⁷⁵Rb in the f7/2–p3/2–p1/2–f5/2 shell model with a Gaussian force

⁷⁵Rb is modelled as 17 protons and 18 neutrons outside an inert ⁴⁰Ca core, in the finite basis of the orbits 0f7/2, 1p3/2, 1p1/2 and 0f5/2 at ε = 0, 2.1, 4 and 6.5 MeV. They interact only through the force v exp(−r₁₂²/b²), for oscillator orbitals of length b, with v = −30, −30, 0 and 0 MeV in triplet-even, singlet-even, triplet-odd and singlet-odd states. Bound the ground-state energy E, the lowest of 21,691 levels.

Bounds are rounded outwards (lower ones down, upper ones up). Gaps come from the printed numbers, and each set of other percentages is rounded to sum to 100%, counting any unlisted rest.

Some diagonal elements of the interaction V, in MeV:
p1/2–p1/2, J = 0, 1: −0.92, −1.40
p1/2–f5/2, J = 2, 3: −0.71, −1.47 (T = 0) and −0.71, −0.10 (T = 1)
f5/2–f5/2, J = 0…5: −1.48, −1.16, −0.60, −0.81, −0.25, −1.70
Between J = 0 pairs in f7/2, p3/2, p1/2, f5/2, V ≈ [−1.98, −0.66, −0.47, −1.71; −0.66, −1.84, −1.30, −0.57; −0.47, −1.30, −0.92, −0.40; −1.71, −0.57, −0.40, −1.48].

Average over all determinants of protons (f7/2)⁸ (p3/2)⁴ (p1/2)² (f5/2)³, neutrons (f7/2)⁸ (p3/2)⁴ (p1/2)² (f5/2)⁴. Pair counts times means of the unrounded V, isospin 0 then 1, are 36·(−1.32995) + 84·(−0.48096) for f7/2–f7/2, 32·(−1.13777) + 96·(−0.36857) for f7/2–p3/2, 16·(−1.11372) + 48·(−0.39262) for f7/2–p1/2, 28·(−1.35988) + 84·(−0.55715) for f7/2–f5/2, 10·(−1.57417) + 18·(−0.79455) for p3/2–p3/2, 8·(−1.83273) + 24·(−0.73089) for p3/2–p1/2, 14·(−1.11906) + 42·(−0.38728) for p3/2–f5/2, 3·(−1.40180) + 3·(−0.92186) for p1/2–p1/2, 7·(−1.15114) + 21·(−0.35520) for p1/2–f5/2 and 7·(−1.32140) + 14·(−0.45048) for f5/2–f5/2. With Σε = 78.3, this centroid gives E ≤ −335.53.

H is the sum over 595 pairs of V + (ε₁ + ε₂)/34, whose lowest eigenvalues, with their (J, T), are at least −4.078 (0, 1), −4.074 (1, 0), −3.009 (3, 0), −2.959 (2, 1), −2.930 (2, 0) and −2.877 (1, 0). So E ≥ 595·(−4.078) ≥ −2426.41. By Sasaki's bound one pair state holds at most (35 − 1)/2 = 17 pairs, so filling the multiplets gives E ≥ 51·(−4.078) + 51·(−4.074) + 119·(−3.009) + 255·(−2.959) + 85·(−2.930) + 34·(−2.877) ≥ −1875.24.

Minimizing ⟨H⟩ over two-body density matrices that obey necessary conditions gives a lower bound. Coupled to good angular momentum, the matrix has 195 entries, with ⟨T²⟩ ≥ 3/4. D, Q and G require ⟨O†O⟩ ≥ 0 for O = aa, a†a† and a†a, and T1 and T2 require ⟨O†O + OO†⟩ ≥ 0 for a†a†a† and a†a†a, in blocks labelled by the rank and isospin of O. Where a row's optimum clearly violates a block not yet imposed, one is named.
conditions | blocks, largest size | E ≥ | gap | violated eigenvalue | time
D | 14, 8 | −2426.01 | 49673% | G(1, 0): −34 | 60 ms
DQ | 28, 8 | −355.72 | 381% | G(1, 0): −0.79 | 0.2 s
DG | 30, 13 | −346.45 | 160% | Q(2, 0): −0.15 | 0.2 s
DQG | 44, 13 | −342.20 | 59% | T2(7/2, 1/2): −0.057 | 0.3 s
+T1 | 63, 61 | −342.20 | 59% | T2(7/2, 1/2): −0.057 | 4 s
+T2 | 84, 183 | −341.42 | 40% | – | 37 s
From above, Hartree–Fock (0.6 s) gives −337.80 and diagonalization (21,691 states, 20 s) gives −339.73. So −341.42 ≤ E ≤ −339.73 MeV, with the lower bound from the +T2 row, whose own certificate isn't printed. Gaps to that upper bound are shares of 4.20 MeV, the trial state's gain below the centroid.

In the trial state, the DQG certificate's squares make up its gap of 2.47 MeV (G 81%, Q 19%). Of its 16 G blocks, these matter most. Listed, from unrounded values, are the lowest eigenvalue at the DQ optimum, the MeV lost if the block is dropped, its squares' value in the trial state, and the main transitions in its leading square.
block | eigenvalue | loss | value | transitions
(1, 0) | −0.79 | 1.7 | 0.36 | 46% f7/2→f7/2, 30% f5/2→f7/2, 13% p3/2→p3/2
(1, 1) | −0.09 | 0.84 | 0.56 | 51% f5/2→f7/2, 15% f7/2→f7/2, 10% p3/2→p3/2
(3, 0) | −0.79 | 0.58 | 0.36 | 46% f7/2→f7/2, 15% f5/2→f5/2, 11% f5/2→f7/2
(2, 0) | −0.48 | 0.32 | 0.21 | 43% f5/2→f7/2, 22% f5/2→p3/2, 10% f5/2→p1/2
(5, 0) | −0.79 | 0.083 | 0.18 | 45% f5/2→f7/2, 34% f7/2→f7/2, 15% f5/2→f5/2
(4, 0) | −0.38 | 0.080 | 0.15 | 46% f5/2→f7/2, 33% f5/2→p3/2, 8% p1/2→f7/2
(6, 0) | −0.34 | 0.027 | 0.07 | 93% f5/2→f7/2, 7% f7/2→f5/2
(2, 1) | −0.05 | 0.027 | 0.05 | 23% f5/2→f7/2, 20% p3/2→f7/2, 18% f5/2→p1/2

The orbits' occupations (uncertified), and the number of pairs in the fullest J = 0 isotriplet, with I the total spin:
optimum | f7/2 | p3/2 | p1/2 | f5/2 | pairs | ⟨I²⟩
DQ | 15.11 | 7.46 | 3.59 | 8.84 | 11.88 | −132.2
DQG | 15.69 | 7.76 | 3.76 | 7.80 | 3.67 | 0.2
+T1 | 15.69 | 7.76 | 3.76 | 7.80 | 3.67 | 0.2
+T2 | 15.70 | 7.80 | 3.79 | 7.71 | 3.39 | 0.8
Hartree–Fock | 15.94 | 7.93 | 3.85 | 7.27 | 2.98 | 18.7
diagonalization | 15.81 | 7.90 | 3.87 | 7.42 | 3.11 | 8.8

With ⟨H⟩ ≤ −339.73 added, the last rung proves that the lowest state has, on average, 14.93 to 16.00 nucleons in f7/2, 6.96 to 8.00 in p3/2, 2.83 to 4.00 in p1/2 and 7.02 to 9.16 in f5/2.